The zero-point energy of springs on a graph of six sites and seven bonds

Each site has a position x and a momentum p = −i∂/∂x. Enclose the lowest eigenvalue E₀ of
  (a) 2H = Σ pᵢ² + 2x₁² + 2x₂² + 2x₃² + 2x₄² + 2x₅² + 2x₆² + 3(x₁ − x₂)² + 3(x₂ − x₃)² + 3(x₂ − x₄)² + 3(x₃ − x₄)² + 3(x₃ − x₅)² + 3(x₄ − x₅)² + 3(x₅ − x₆)²
  (b) 2H = Σ pᵢ² + 3x₁² + 3x₂² + 3x₃² + 3x₄² + 3x₅² + 3x₆² + (x₁ − x₂)² + (x₂ − x₃)² + (x₂ − x₄)² + (x₃ − x₄)² + (x₃ − x₅)² + (x₄ − x₅)² + (x₅ − x₆)²

Bounds are rounded outwards (lower ones down, upper ones up), and the rounded matrix W has its diagonal lowered where the proof needs it. Percentages come from the rounded numbers as printed.

(a) The potential is xᵀKx/2, with K = [[5, −3, 0, 0, 0, 0], [−3, 11, −3, −3, 0, 0], [0, −3, 11, −3, −3, 0], [0, −3, −3, 11, −3, 0], [0, 0, −3, −3, 11, −3], [0, 0, 0, 0, −3, 5]]. Dropping the springs gives E₀ ≥ 3√2 ≥ 4.2426, and a product of Gaussians gives E₀ ≤ ½Σ√Kᵢᵢ = √5 + 2√11 ≤ 8.8694. The exact answer is ½ tr √K, so let W be a rounded, symmetric √K. With A = ∇ + Wx and R = K − W², 2H = A†·A + ΣWᵢᵢ + xᵀRx. If R is diagonally dominant then R ⪰ 0, and ½ tr W is a lower bound. The energy of the state exp(−xᵀWx/2) exceeds that by ¼ tr(RW⁻¹), which is at most (tr R)/(4w) if W ⪰ w > 0.

Keeping only the diagonal and the bonds, take W = [[1.9, −0.6, 0, 0, 0, 0], [−0.6, 2.9, −0.5, −0.5, 0, 0], [0, −0.5, 2.9, −0.6, −0.5, 0], [0, −0.5, −0.6, 2.9, −0.5, 0], [0, 0, −0.5, −0.5, 2.9, −0.6], [0, 0, 0, 0, −0.6, 1.9]].
Then R = [[1.03, −0.12, −0.3, −0.3, 0, 0], [−0.12, 1.73, −0.4, −0.4, −0.5, 0], [−0.3, −0.4, 1.73, −0.02, −0.4, −0.3], [−0.3, −0.4, −0.02, 1.73, −0.4, −0.3], [0, −0.5, −0.4, −0.4, 1.73, −0.12], [0, 0, −0.3, −0.3, −0.12, 1.03]], whose diagonal dominates by 0.31, 0.31, 0.31, 0.31, 0.31, 0.31. So E₀ ≥ 7.7. Gershgorin's discs give w = 1.3, and E₀ ≤ 7.7 + 8.98/(4·1.3) = 2451/260 ≤ 9.4270, which does not improve on the earlier upper bound.

Take W = [[2.05, −0.6, −0.05, −0.05, 0, 0], [−0.6, 3.1, −0.55, −0.55, −0.1, 0], [−0.05, −0.55, 3.1, −0.55, −0.55, −0.05], [−0.05, −0.55, −0.55, 3.1, −0.55, −0.05], [0, −0.1, −0.55, −0.55, 3.1, −0.6], [0, 0, −0.05, −0.05, −0.6, 2.05]].
Then R = [[0.4325, 0.035, −0.1, −0.1, −0.115, −0.005], [0.035, 0.415, 0.0225, 0.0225, 0.015, −0.115], [−0.1, 0.0225, 0.4775, −0.2, 0.0225, −0.1], [−0.1, 0.0225, −0.2, 0.4775, 0.0225, −0.1], [−0.115, 0.015, 0.0225, 0.0225, 0.415, 0.035], [−0.005, −0.115, −0.1, −0.1, 0.035, 0.4325]], whose diagonal dominates by 0.0775, 0.205, 0.0325, 0.0325, 0.205, 0.0775. So E₀ ≥ 8.25. Gershgorin's discs give w = 1.3, and E₀ ≤ 8.25 + 2.65/(4·1.3) = 911/104 ≤ 8.7597.

Hence 8.25 ≤ E₀ ≤ 8.7597, a gap of 11% of the upper bound on what the springs add (8.7597 − 4.2426 = 4.5171). Numerically (uncertified) E₀ ≈ 8.5134, so the lower bound has 52% of the slack.

(b) Now K = [[4, −1, 0, 0, 0, 0], [−1, 6, −1, −1, 0, 0], [0, −1, 6, −1, −1, 0], [0, −1, −1, 6, −1, 0], [0, 0, −1, −1, 6, −1], [0, 0, 0, 0, −1, 4]]. Without springs, E₀ ≥ 3√3 ≥ 5.1961, and a product of Gaussians gives E₀ ≤ ½Σ√Kᵢᵢ = 2 + 2√6 ≤ 6.8990.

Take W = [[1.9, −0.2, 0, 0, 0, 0], [−0.2, 2.3, −0.2, −0.2, 0, 0], [0, −0.2, 2.3, −0.2, −0.2, 0], [0, −0.2, −0.2, 2.3, −0.2, 0], [0, 0, −0.2, −0.2, 2.3, −0.2], [0, 0, 0, 0, −0.2, 1.9]].
Then R = [[0.35, −0.16, −0.04, −0.04, 0, 0], [−0.16, 0.59, −0.12, −0.12, −0.08, 0], [−0.04, −0.12, 0.59, −0.16, −0.12, −0.04], [−0.04, −0.12, −0.16, 0.59, −0.12, −0.04], [0, −0.08, −0.12, −0.12, 0.59, −0.16], [0, 0, −0.04, −0.04, −0.16, 0.35]], whose diagonal dominates by 0.11, 0.11, 0.11, 0.11, 0.11, 0.11. So E₀ ≥ 6.5. Gershgorin's discs give w = 1.7, and E₀ ≤ 6.5 + 3.06/(4·1.7) = 6.95, which does not improve on the earlier upper bound.

Take W = [[1.94, −0.22, −0.02, −0.02, 0, 0], [−0.22, 2.4, −0.22, −0.22, −0.02, 0], [−0.02, −0.22, 2.38, −0.22, −0.22, −0.02], [−0.02, −0.22, −0.22, 2.38, −0.22, −0.02], [0, −0.02, −0.22, −0.22, 2.4, −0.22], [0, 0, −0.02, −0.02, −0.22, 1.94]].
Then R = [[0.1872, −0.054, 0.0336, 0.0336, −0.0132, −0.0008], [−0.054, 0.0944, −0.0056, −0.0056, −0.0008, −0.0132], [0.0336, −0.0056, 0.1896, −0.0504, −0.0056, 0.0336], [0.0336, −0.0056, −0.0504, 0.1896, −0.0056, 0.0336], [−0.0132, −0.0008, −0.0056, −0.0056, 0.0944, −0.054], [−0.0008, −0.0132, 0.0336, 0.0336, −0.054, 0.1872]], whose diagonal dominates by 0.052, 0.0152, 0.0608, 0.0608, 0.0152, 0.052. So E₀ ≥ 6.72. Gershgorin's discs give w = 1.68, and E₀ ≤ 6.72 + 0.9424/(4·1.68) ≤ 6.8603.

Hence 6.72 ≤ E₀ ≤ 6.8603, a gap of 8.4% of the upper bound on what the springs add (6.8603 − 5.1961 = 1.6642). Numerically E₀ ≈ 6.8253, so the lower bound has 75% of the slack.